Ternary alloy on the close-packed bilayer: how to share the energy among clusters

The infinite close-packed bilayer consists of the integer points (x, y, z) with z = 0 or 1 and x − y ≡ z mod 3, with metric R² = x² + xy + y² + 2z². Each site holds an atom X, Y or Z. An X or Y has the energy −μ, and a pair of them has V, labelled by its symmetry class and species. Z has no energy.

class | R² | example | pairs per site
1 | 3 | (0,0,0) to (1,1,0), Δz = 0 | 3
1′ | 3 | (0,0,0) to (1,0,1), Δz = ±1 | 3/2

Bound the ground-state energy per site, E₀, for (V₁_XX, V₁_YY, V₁_XY, V₁′_XX, V₁′_YY, V₁′_XY, μ_X, μ_Y) = (4, 2, −2, −1, 2, 1, 3, 1), (5, 4, 3, 2, 1, −4, 20, 4) and (3, 1, 1, −1, 1, −2, 4, 2).

Lower bounds given as decimals are rounded down. Gaps come from the printed bounds.

With θ and P the fractions of sites and of ordered pairs that hold those species, the energy per site is E = 3V₁_XX P₁_XX + 3V₁_YY P₁_YY + 6V₁_XY P₁_XY + (3/2)V₁′_XX P₁′_XX + (3/2)V₁′_YY P₁′_YY + 3V₁′_XY P₁′_XY − μ_X θ_X − μ_Y θ_Y. If a cluster's energy ε averages to E over its symmetry images, then E₀ ≥ min ε. Equal shares divide each coefficient by the number of such terms in the cluster. Optimized shares, from a linear program, move weight between terms that are congruent under the lattice's symmetries. Consistent marginals also allow differences of congruent products that are not in H, which average to zero too. Every bound is checked exactly on all states. The clusters need not be nested, and a site's letter also stands for its value.

sites | cluster | terms in θ_X, θ_Y, P₁_XX, P₁_YY, P₁_XY, P₁′_XX, P₁′_YY, P₁′_XY | states up to symmetry
4 | a (2,−1,0), b (0,0,0), c (1,1,0), d (1,0,1) | 4, 4, 3, 3, 6, 3, 3, 6 | 30
6 | a (0,0,0), b (1,1,0), c (−1,2,0), d (1,0,1), e (−1,1,1), f (0,2,1) | 6, 6, 6, 6, 12, 6, 6, 12 | 92
7 | a (0,0,0), b (1,1,0), c (−1,2,0), d (0,3,0), e (1,0,1), f (−1,1,1), g (0,2,1) | 7, 7, 8, 8, 16, 7, 7, 14 | 1215

The 4-site cluster can be checked by hand. The table below lists its states up to symmetry, with their sums of the terms in θ_X, θ_Y, P₁_XX, P₁_YY, P₁_XY, P₁′_XX, P₁′_YY, P₁′_XY, and their energies.
For (4, 2, −2, −1, 2, 1, 3, 1), equal shares for (θ_X, θ_Y, P₁_XX, P₁_YY, P₁_XY, P₁′_XX, P₁′_YY, P₁′_XY) are (−3/4, −1/4, 4, 2, −2, −1/2, 1, 1/2), which gives ε₁ ≥ −15/4. Adding (3/4)dˣ − (1/4)(aˣ + bˣ + cˣ) − (5/4)dʸ + (5/12)(aʸ + bʸ + cʸ) (aˣ is 1 if a holds X, and otherwise 0), which averages to 0, gives ε₁′ ≥ −17/6.
For (5, 4, 3, 2, 1, −4, 20, 4), equal shares are (−5, −1, 5, 4, 3, 1, 1/2, −2), which gives ε₂ ≥ −10. Adding (42/11)dˣ − (14/11)(aˣ + bˣ + cˣ) + (93/11)dʸ − (31/11)(aʸ + bʸ + cʸ) − (19/11)(aˣdʸ + bˣdʸ + cˣdʸ) + (19/11)(aʸdˣ + bʸdˣ + cʸdˣ), which averages to 0, gives ε₂′ ≥ −83/11.
For (3, 1, 1, −1, 1, −2, 4, 2), equal shares are (−1, −1/2, 3, 1, 1, −1/2, 1/2, −1), which gives ε₃ ≥ −3. Adding (9/4)dˣ − (3/4)(aˣ + bˣ + cˣ) + (27/16)dʸ − (9/16)(aʸ + bʸ + cʸ) − (1/4)(aˣdʸ + bˣdʸ + cˣdʸ) + (1/4)(aʸdˣ + bʸdˣ + cʸdˣ), which averages to 0, gives ε₃′ ≥ −29/16.

abcd | sums of its terms | 4ε₁ | 6ε₁′ | 2ε₂ | 22ε₂′ | 2ε₃ | 16ε₃′
ZZZZ | 0, 0, 0, 0, 0, 0, 0, 0 | 0 | 0 | 0 | 0 | 0 | 0
ZZZX | 1, 0, 0, 0, 0, 0, 0, 0 | −3 | 0 | −10 | −26 | −2 | 20
ZZZY | 0, 1, 0, 0, 0, 0, 0, 0 | −1 | −9 | −2 | 164 | −1 | 19
ZZXZ | 1, 0, 0, 0, 0, 0, 0, 0 | −3 | −6 | −10 | −138 | −2 | −28
ZZXX | 2, 0, 0, 0, 0, 1, 0, 0 | −8 | −9 | −18 | −142 | −5 | −16
ZZXY | 1, 1, 0, 0, 0, 0, 0, 1 | −2 | −12 | −16 | −56 | −5 | −29
ZZYZ | 0, 1, 0, 0, 0, 0, 0, 0 | −1 | 1 | −2 | −84 | −1 | −17
ZZYX | 1, 1, 0, 0, 0, 0, 0, 1 | −2 | 4 | −16 | −116 | −5 | −9
ZZYY | 0, 2, 0, 0, 0, 0, 1, 0 | 2 | −2 | −3 | 91 | −1 | 10
ZXXZ | 2, 0, 1, 0, 0, 0, 0, 0 | 10 | 12 | −10 | −166 | 2 | −8
ZXXX | 3, 0, 1, 0, 0, 2, 0, 0 | 3 | 6 | −16 | −148 | −2 | −4
ZXXY | 2, 1, 1, 0, 0, 0, 0, 2 | 13 | 9 | −20 | −166 | −3 | −29
ZXYZ | 1, 1, 0, 0, 1, 0, 0, 0 | −12 | −17 | −6 | −156 | −1 | −29
ZXYX | 2, 1, 0, 0, 1, 1, 0, 1 | −15 | −17 | −18 | −166 | −6 | −29
ZXYY | 1, 2, 0, 0, 1, 0, 1, 1 | −7 | −17 | −11 | −63 | −3 | −22
ZYYZ | 0, 2, 0, 1, 0, 0, 0, 0 | 6 | 14 | 4 | −80 | 0 | −18
ZYYX | 1, 2, 0, 1, 0, 0, 0, 2 | 7 | 20 | −14 | −118 | −6 | −22
ZYYY | 0, 3, 0, 1, 0, 0, 2, 0 | 13 | 17 | 4 | 106 | 1 | 17
XXXZ | 3, 0, 3, 0, 0, 0, 0, 0 | 39 | 54 | 0 | −84 | 12 | 60
XXXX | 4, 0, 3, 0, 0, 3, 0, 0 | 30 | 45 | −4 | −44 | 7 | 56
XXXY | 3, 1, 3, 0, 0, 0, 0, 3 | 44 | 54 | −14 | −166 | 5 | 19
XXYZ | 2, 1, 1, 0, 2, 0, 0, 0 | −7 | −11 | 0 | −118 | 5 | 7
XXYX | 3, 1, 1, 0, 2, 2, 0, 1 | −12 | −14 | −10 | −106 | −1 | −1
XXYY | 2, 2, 1, 0, 2, 0, 1, 2 | 0 | −8 | −9 | −107 | 1 | −6
XYYZ | 1, 2, 0, 1, 2, 0, 0, 0 | −13 | −16 | 6 | −86 | 2 | −14
XYYX | 2, 2, 0, 1, 2, 1, 0, 2 | −14 | −13 | −10 | −102 | −5 | −26
XYYY | 1, 3, 0, 1, 2, 0, 2, 1 | −4 | −10 | 2 | 18 | 1 | 1
YYYZ | 0, 3, 0, 3, 0, 0, 0, 0 | 21 | 39 | 18 | 12 | 3 | −3
YYYX | 1, 3, 0, 3, 0, 0, 0, 3 | 24 | 48 | −4 | −32 | −5 | −19
YYYY | 0, 4, 0, 3, 0, 0, 3, 0 | 32 | 48 | 19 | 209 | 5 | 40

For (4, 2, −2, −1, 2, 1, 3, 1), take species Y where 3x + z ≡ 0, 4 mod 9; species X for 6, 7; otherwise species Z (6-site cell). Its moments (θ_X, θ_Y, P₁_XX, P₁_YY, P₁_XY, P₁′_XX, P₁′_YY, P₁′_XY) are (1/3, 1/3, 0, 0, 1/6, 1/9, 1/9, 1/9), so E₀ ≤ −17/6. The table gives a lowest state of each cluster under equal shares, and its lower bounds. Gaps, in brackets, are relative to the ordering energy (a uniformly random configuration’s energy minus this one’s), −1/6 + 17/6 = 8/3. Consistent marginals gain nothing over optimized shares on these clusters. An entry “same” repeats the bound to its left.

sites | lowest state | equal | optimized
4 | ZXYX | −15/4 (34%) | −17/6
6 | ZXYXYZ | −37/12 (9.4%) | same
7 | XYYXXYZ | −57/14 (46%) | −17/6

So E₀ = −17/6. On 4 sites equal shares pick ZXYX, which, averaged over the cluster's symmetries, gives ⟨aˣ⟩ = 1/3 but ⟨dˣ⟩ = 1, although these are congruent.

For (5, 4, 3, 2, 1, −4, 20, 4), take species Y where x + y + 2z ≡ 0, 4 mod 9; species Z for 2, 5, 8; otherwise species X (18-site cell). Its moments are (4/9, 2/9, 1/9, 0, 1/9, 4/27, 0, 4/27), so E₀ ≤ −67/9. Gaps, in brackets, are relative to the ordering energy, −23/6 + 67/9 = 65/18.

sites | lowest state | equal | optimized | marginals
4 | ZXXY | −10 (71%) | −83/11 (2.8%) | same
6 | ZXXZXY | −49/6 (20%) | same | same
7 | YZZXXXZ | −503/56 (43%) | −7.488 (1.2%) | −97/13 (0.47%)

So −97/13 ≤ E₀ ≤ −67/9. On 4 sites equal shares pick ZXXY, which gives ⟨aʸ⟩ = 0 but ⟨dʸ⟩ = 1.

For (3, 1, 1, −1, 1, −2, 4, 2), take species Y where x + y + 2z ≡ 0, 4 mod 8; species X for 1, 3, 6; otherwise species Z (16-site cell). Its moments are (3/8, 1/4, 1/24, 0, 1/8, 1/8, 0, 1/8), so E₀ ≤ −29/16. Gaps, in brackets, are relative to the ordering energy, −2/3 + 29/16 = 55/48. Consistent marginals gain nothing over optimized shares on these clusters.

sites | lowest state | equal | optimized
4 | ZXYX | −3 (104%) | −29/16
6 | ZXYYZX | −9/4 (38%) | same
7 | XZZXZXY | −127/56 (40%) | −29/16

So E₀ = −29/16.

The linear programs for the two largest clusters took 0.05 s on 6 sites and 0.9 s on 7 sites.